Second-order bounds on the dipole moment μ_z of 2H-isoindole

2H-Isoindole, C₈H₇N, has the SMILES c1ccc2c[nH]cc2c1, whose order numbers its heavy atoms. It is held planar, with these (y, z) in Å and their images under y → −y: C1 (−0.72, −2.09), C3 (1.43, −0.92), C4 (0.73, 0.32), C5 (1.14, 1.65), N6 (0, 2.42). Hydrogens lie on the outer bisectors, with C–H = 1.09 Å and N–H = 1.01 Å. Ĥ is the Coulomb Hamiltonian of 8 of its 10 valence π electrons (54 electrons in all are frozen) in 8 orbitals: π₂² π₃² π₄² π₅² of Hartree–Fock (RHF) in 6-31G, and the 4 virtual π combinations closest to the STO-3G space. Its rounded integrals define a finite-basis problem, not the continuum one. Energies are in Eh, with totals counted from E(RHF) = −361.310 Eh. The Fock levels are π₂ −0.464 (19% each on C1 and C2), π₃ −0.367 (20% each on C3 and C9), π₄ −0.317 (22% each on C4 and C8), π₅ −0.247 (26% each on C5 and C7), π₆ 0.187 (19% each on C3 and C9), π₇ 0.286 (23% each on C1 and C2), π₈ 0.328 (17% each on C5 and C7) and π₉ 0.484 (19% each on C4 and C8). Percentages are uncertified weights of orbitals on atoms and, below, of vectors in excitations i → a of the RHF determinant (only the largest are listed).

ψ is the lowest of 900 ¹A₁ states (in C₂v), and A is the dipole moment μ_z, Σqz over all charges q, about the centre of nuclear charge (in D). Operators are projected on these states. Enclose ⟨A⟩ in ψ with a width quadratic in the error of the trial states φ: configuration interaction truncated by excitation rank. A sharp floor under the second level may be used. Bounds are rounded outwards. Widths are taken from the printed bounds; other table entries, intermediate steps and diagnostics use unrounded values.

As exceptions, shares of the width and ratios quoted in the text come from the printed numbers. The bound s on the sine of φ's angle to ψ is rounded up.

The one-electron matrix of A has the rounded eigenvalues −9.3, −7.6, −3, −1.3, 4.3, 4.8, 10.2, 10.4, and the frozen electrons add −5.3. Filling the unrounded ones from either end with 4 pairs gives A₋ = −48 ≤ A ≤ A₊ = 55. The second ¹A₁ level (41% π₄ → π₆), rounded down, is β = 0.158. A verified Cholesky factorization of Ĥ − β plus a rank-one term proves that only ψ lies below it (this step needs the whole matrix, and is not timed below). Let E and a be the means in φ, r = (Ĥ − E)φ, σ = ‖r‖ and f = (A − a)φ. By Temple and Eckart, the sine of φ's angle to ψ is at most s = σ/√(σ² + (β − E)²).

For x ⊥ φ, subtracting [Ĥ, |x⟩⟨φ| − |φ⟩⟨x|] from A leaves ⟨A⟩ unchanged since ψ is an eigenstate (the hypervirial theorem). In φ, the mean becomes a′ = a − 2⟨r, x⟩ and the spread ρ = ‖f − Kx‖, where K is Ĥ − E projected off φ. Splitting ψ along and across φ then puts ⟨A⟩ between a′ ∓ 2sρ + s²(A∓ − a′ ∓ 2σ‖x‖), and solving Kx ≈ f removes the term linear in s.

CISDTQ5 has E = −0.0855 and σ = 0.01680, so s = 0.01680/√(0.01680² + 0.2435²) ≈ 0.0689. It has a = 2.206, ‖f‖ = 7.627 and ⟨r, f⟩ = −0.000166. On f, K has mean 0.40051 and root mean square 0.40972, so the best multiple is x = (0.40051/0.40972²) f = 2.39 f, with ρ = 7.627×√(1 − (0.40051/0.40972)²) ≈ 1.61. With x minimizing ρ among m vectors f, Kf, …:
m | ms | ρ | ‖x‖ | a′ | 2sρ | lower | upper
0 | – | 7.63 | 0 | 2.206 | 1.05 | 0.9 | 3.6
1 | 2 | 1.61 | 18.2 | 2.207 | 0.221 | 1.74 | 2.69
2 | 4 | 0.752 | 19.2 | 2.206 | 0.103 | 1.86 | 2.57
4 | 7 | 0.225 | 19.6 | 2.206 | 0.0309 | 1.93 | 2.50
8 | 10 | 0.0385 | 19.7 | 2.206 | 0.00530 | 1.95 | 2.47
16 | 15 | 0.000435 | 19.7 | 2.206 | 5.99×10⁻⁵ | 1.96 | 2.46

At m = 4 the bounds are 2.206 − 0.0309 − 0.00474×(50.2 + 0.66) and 2.206 + 0.0309 + 0.00474×(52.8 + 0.66). The two terms in ρ are then 11% of the width, against 78% at m = 0. The last x is 51% π₄ → π₆ and 35% π₅ → π₇, and its largest contributions to a′ − a are −0.00014 (π₂ π₃² π₄ π₅² → π₆² π₇² π₈²), −9.6×10⁻⁵ (π₂² π₃ π₄ π₅² → π₆² π₇² π₈ π₉) and −8.1×10⁻⁵ (π₂² π₃² π₅² → π₆² π₇ π₈² π₉).

Diagonalization gives 2.2057, from which these errors are counted. Each row uses the first m within 15% of its best width, and the last column divides its width by 0.320, the distance from RHF's 2.526 to the uncertified true 2.206 (A₋ or A₊ marks a bound no better than that):
φ | dimension | σ | s | error of a | of the last a′ | width at m = 0 | m used | lower | upper | relative width
RHF | 1 | 0.258 | 0.853 | 0.32 | −0.13 | 100 | 0 | A₋ | A₊ | 320
CISD | 81 | 0.0943 | 0.370 | 0.10 | −0.0025 | 27 | 2 | −6 | 11 | 53
CISDT | 289 | 0.0888 | 0.350 | 0.040 | 0.0019 | 25 | 2 | −6 | 10 | 50
CISDTQ | 611 | 0.0195 | 0.0798 | 0.0047 | −0.00012 | 3.2 | 4 | 1.84 | 2.59 | 2.3
CISDTQ5 | 819 | 0.0168 | 0.0689 | 0.00073 | 1.3×10⁻⁵ | 2.7 | 4 | 1.93 | 2.50 | 1.8
CISDTQ56 | 891 | 0.00184 | 0.00758 | 3.4×10⁻⁵ | −1.5×10⁻⁶ | 0.25 | 8 | 2.2024 | 2.2092 | 0.021

For RHF the commutator gains less than 15%. From CISD to CISDTQ56, s falls 49-fold, the plain width 110-fold and the corrected one 2500-fold. The RHF value, 2.52645, is first excluded by CISDTQ5, and CISDTQ56 proves that correlation in this space lowers ⟨A⟩ by 0.3172 to 0.3241 D. ⟨A⟩ is positive, as CISDTQ is the first to prove. Of the uncertified shift, −0.320, changes of occupation (chiefly π₃ −0.056, π₄ −0.054, π₅ −0.094, π₆ +0.100 and π₇ +0.058) supply 0.078. The other −0.398 is off-diagonal, A_pq times the density matrix, with its largest terms from π₄–π₆ (2×4.69×(−0.0290) ≈ −0.27), π₂–π₄ (2×6.23×(−0.0146) ≈ −0.18) and π₃–π₅ (2×5.88×(−0.0145) ≈ −0.17).